Certified bond orders and spin densities of a C₁₁H₁₁ radical with one square in the Hubbard model

The molecule is C₁₁H₁₁, with the SMILES [CH2]C(=C)C1=C(C=C)C=C1C=C. Its 11 carbons, numbered in that order, have one π orbital each, and the 11 bonds are 1–2–3, 4–5–6–7, 8–9–10–11, 2–4, 4–9 and 5–8. The Hamiltonian is H = −t Σ hᵢⱼ + U Σ nᵢ↑nᵢ↓, where hᵢⱼ = Σσ (c†ᵢσ cⱼσ + h.c.) hops along a bond. Here t = 1 and U = 6, so energies are in units of t.

Consider the lowest state of this finite lattice model with 11 π electrons and total spin S = Sᶻ = 1/2, or the equal mixture if there are several. We bound its expectation values of 12 local operators X, such as h₆₇, Sᶻ₁, n₁↑n₁↓ and S₆·S₇. A bond's order is ⟨hᵢⱼ⟩/2.

Bounds are rounded outwards (lower ones down, upper ones up, after a tiny safety margin that can shift even round values). Ratios and percentages come from the printed numbers.

The Hückel levels are ±2.428, ±1.548, ±1.414, ±0.841 and 0 (three times), so 11 free electrons leave an open shell, with three in the three orbitals at 0. A Lanczos vector of spin 1/2 over 213,444 determinants shows that the lowest doublet has ⟨H⟩ ≤ −4.4299, against −3.4987 for the best determinant found, a correlation energy of 0.9312. So that doublet's ⟨X⟩ lies between the least and greatest values over all moments that obey its ceiling on ⟨H⟩, make ⟨A†B⟩ a positive semidefinite matrix, and have ⟨A†Z⟩ = 0 for Z = Σnᵢ − 11 and the total Sᶻ − 1/2 and S⁺. They are also invariant under particle–hole conjugation and the four permutations of the atoms that preserve H. A and B run over 1, cᵢσ, nᵢ, nᵢ↑nᵢ↓, cᵢ↑cᵢ↓ and the spins Sᵢ and the families below, together with adjoints, spin-rotated images and i ↔ j.

level | added | moments | ⟨H⟩ ≥ | room under the ceiling | room/correlation energy | seconds for all X
1 | nᵢ↓cᵢ↑ on the 11 atoms | 314 | −5.4911 | 1.0612 | 114% | 5.5
2 | Sᶻᵢcⱼ↑ + S⁻ᵢcⱼ↓ on the 11 bonds | 594 | −4.7972 | 0.3673 | 39% | 16
3 | Sᶻᵢcₖ↑ + S⁻ᵢcₖ↓ on the 13 pairs i, k two bonds apart; c†ᵢσ cⱼσ′ and cᵢσ cⱼσ′ on the 11 bonds; nᵢcⱼ↑ on the 11 bonds | 1987 | −4.5858 | 0.1559 | 17% | 240
4 | stationarity conditions, ⟨[H, A†B]⟩ = 0, true of any eigenstate, for A and B of the form cᵢ↑ or nᵢ↓cᵢ↑ | 2047 | −4.5778 | 0.1479 | 16% | 280

Each end of each interval on ⟨X⟩ has its own verified certificate.

X | level 1 | level 2 | level 3 | level 4 | symmetry-averaged trial state
h₁₂ | [−0.08, 1.39] | [0.23, 1.20] | [0.421, 1.044] | [0.528, 0.854] | 0.783
h₂₄ | [−0.51, 1.74] | [−0.08, 1.42] | [0.188, 1.168] | [0.248, 1.053] | 0.555
h₄₅ | [−0.16, 1.29] | [0.15, 1.08] | [0.325, 0.940] | [0.391, 0.870] | 0.632
h₅₆ | [−0.09, 1.56] | [0.16, 1.22] | [0.300, 1.030] | [0.359, 0.889] | 0.576
h₆₇ | [−0.04, 1.73] | [0.40, 1.48] | [0.593, 1.327] | [0.733, 1.109] | 1.014
h₆₇ − h₂₄ | [−1.24, 1.74] | [−0.67, 1.23] | [−0.339, 0.921] | [−0.165, 0.769] | 0.459
Sᶻ₁ | [−0.25, 0.36] | [−0.25, 0.36] | [−0.164, 0.348] | [−0.141, 0.342] | 0.312
Sᶻ₂ | [−0.25, 0.50] | [−0.25, 0.40] | [−0.220, 0.227] | [−0.203, 0.195] | −0.134
n₁↑n₁↓ | [−0.001, 0.141] | [0.003, 0.088] | [0.0100, 0.0655] | [0.0206, 0.0457] | 0.0317
n₂↑n₂↓ | [0.00, 0.30] | [0.017, 0.168] | [0.033, 0.133] | [0.061, 0.108] | 0.075
S₂·S₄ | [−0.74, 0.74] | [−0.64, 0.22] | [−0.526, 0.071] | [−0.506, 0.064] | −0.193
S₆·S₇ | [−0.75, 0.75] | [−0.71, −0.18] | [−0.677, −0.337] | [−0.663, −0.356] | −0.589

No level proves that bond 6–7 has a higher order than 2–4 or that the spin density on atom 2 is negative, as in the trial state. Subtracting level 4's intervals of h₆₇ and h₂₄ would give [−0.320, 0.861], 1.26 times as wide as bounding the difference itself. Stationarity narrows the intervals by 5% for S₂·S₄ up to 55% for n₁↑n₁↓.

A worse trial state raises the ceiling. At level 3 the interval for h₂₄ then grows like this:

ceiling raised by | room | interval | width/√room
0 | 0.1559 | [0.188, 1.168] | 2.5
0.2 | 0.3559 | [−0.042, 1.399] | 2.4
0.5 | 0.6559 | [−0.277, 1.611] | 2.3
2 | 2.1559 | [−1.037, 1.979] | 2.1

From the first row to the third, the width goes as the room to the power 0.46, near the ½ expected if the least energy at fixed ⟨X⟩ is quadratic in ⟨X⟩.